14 s and d bosons between the U(5), O(6) and SU(3) limits: the lowest L = 2 level

In the interacting boson model of a nucleus, 14 bosons occupy one s and five d states. With n_d the number of d bosons, d̃_m = (−1)^m d_(−m) and T_k = [d† × d̃] coupled to rank k,
H = 110 n_d − Q·Q, Q = d†s + s†d̃ − 0.6 (√7/2) T₂,
in units of the quadrupole strength. Bound E, the lowest energy with angular momentum L = 2.

After allowing for any numerical error, bounds are rounded outwards (lower ones down, upper ones up), and gaps come from the printed numbers. In the pair matrices, diagonal elements are rounded down, and the others away from zero.

Q = 0.4 Q′ + 0.6 Q″ mixes generators of O(6) and SU(3), so Q·Q = 0.4 Q′·Q′ + 0.6 Q″·Q″ − 0.42 T₂·T₂. In the labels σ of O(6) and τ of O(5), Q′·Q′ = σ(σ + 4) − τ(τ + 3), while Q″·Q″ = C/2 − 3L(L + 1)/8 with the SU(3) Casimir C = λ² + μ² + λμ + 3λ + 3μ, and T₂·T₂ = [4n_d(n_d + 5) − 4τ(τ + 3) + L(L + 1)]/14. So at L = 2, H = f − 0.4 σ(σ + 4) − 0.3 C, with f = 110.6 n_d + 0.12 n_d² + 0.28 τ(τ + 3) + 1.53, and E is at least the sum of the parts' minima. This L allows τ = 1, 2, 4, 5, 7, … with n_d = τ, τ + 2, …, and f is least at n_d = 1, τ = 1. With σ ≤ 14 and C ≤ 28·31 (at λ = 28, μ = 0), E ≥ 113.37 − 100.8 − 260.4 ≥ −247.83. The first two parts both conserve τ, and together are tridiagonal in n_d, since σ(σ + 4) = 14·18 − P†P with P = d̃·d̃ − s². At τ = 1 the diagonal is (74.97, 284.33, 501.05, 725.13, 956.57, 1195.37, 1441.53) and the off-diagonal −0.4·(√2184, √3960, √4752, √4368, √3000, √1224), with no eigenvalue below 73.30. Next, τ = 2 has none below 176.22, τ = 4 none below 387.19 and τ = 5 none below 495.19, nor do the remaining τ. So E ≥ 73.30 − 260.4 ≥ −187.10.

H is also a sum over 91 pairs, once one-body terms are shared among 13 partners. On the pair states (s², d²) of spin 0, (sd, d²) of spin 2 and d² of spin 4, the pair Hamiltonian, rounded so that its lowest eigenvalues can only fall, is [−0.7693, −4.4722; −4.4722, 15.4123], [5.9515, 2.245; 2.245, 16.9423] and 16.3123, with lowest eigenvalues ≥ −1.9231, 5.5106 and 16.3123. So E ≥ 91·(−1.9231) ≥ −175.01. Fixing ⟨L·L⟩ = 6 gives −105.38. That optimum is no state, since its unrounded moments give ⟨|d†s − s†d̃|²⟩ ≈ −23 and ⟨T₃·T₃⟩ ≈ −2.2.

Squares of one-body operators can't be negative, so they can be subtracted from H first, as can any multiple of L·L − 6, which vanishes in this sector. The best choice, rounded, is O₁†·O₁ + 1.83 (L·L − 6), with O₁ = −0.3 d†s + 2.3 s†d̃ + 0.2 (√7/2) T₂. The pair matrices become [−0.7179, −1.3864; −1.3864, 34.8391], [−0.5994, 1.4967; 1.4967, 25.5591] and −0.7609, with lowest eigenvalues ≥ −0.7719, −0.6848 and −0.7609. So E ≥ 91·(−0.7719) ≥ −70.25. Unrounded, the bound is −69.48. Reoptimized, it falls to −89.89 without the squares of rank 2, while any other one kind can be left out to these digits.

The lowest L = 2 states of the three symmetry limits, and diagonalization (564 states), give upper bounds. The relaxations' moments are uncertified.
source | bound on E | ⟨n_d⟩ | ⟨n_d²⟩ | ⟨Q·Q⟩
U(5) vibrator | ≤ 17.38 | 1.00 | 1.00 | 92.63
O(6) γ-soft rotor | ≤ 421.27 | 6.20 | 42.23 | 260.73
SU(3) rotor | ≤ 663.33 | 9.02 | 84.75 | 329.40
diagonalization | ≤ 4.33 | 1.15 | 1.60 | 121.99
with squares (30 ms) | ≥ −69.48 | 0.22 | 1.71 | 93.48
pairs and L·L (30 ms) | ≥ −105.38 | 0.51 | 7.15 | 161.52
So −69.48 ≤ E ≤ 4.33, with the lower bound from the unrounded squares, which aren't printed. Relative to the quadrupole energy 121.99, the gaps are 207% for the separate Casimirs, 157% for the tridiagonal bound, 90% for pairs with ⟨L·L⟩ fixed and 61% with squares. Those last two fix only the mean of L·L, and mixing 3/406 of the true L = 28 level into the L = 0 one meets that at the energy (3/406)·1484.42 + (403/406)·(−80.33) ≈ −68.77, which no positivity condition could exclude.

Two lower bounds and the upper bound, for even L up to 8:
L | tridiagonal | with squares | E ≤
0 | −289.82 | −80.42 | −80.33
2 | −187.10 | −69.48 | 4.33
4 | −80.61 | −43.82 | 92.95
6 | 29.64 | −3.43 | 185.78
8 | 143.62 | 51.68 | 282.90
E(2) − E(0) lies between 10.85 and 84.75, and the ratio [E(4) − E(0)]/[E(2) − E(0)] between 0.43 and 15.98.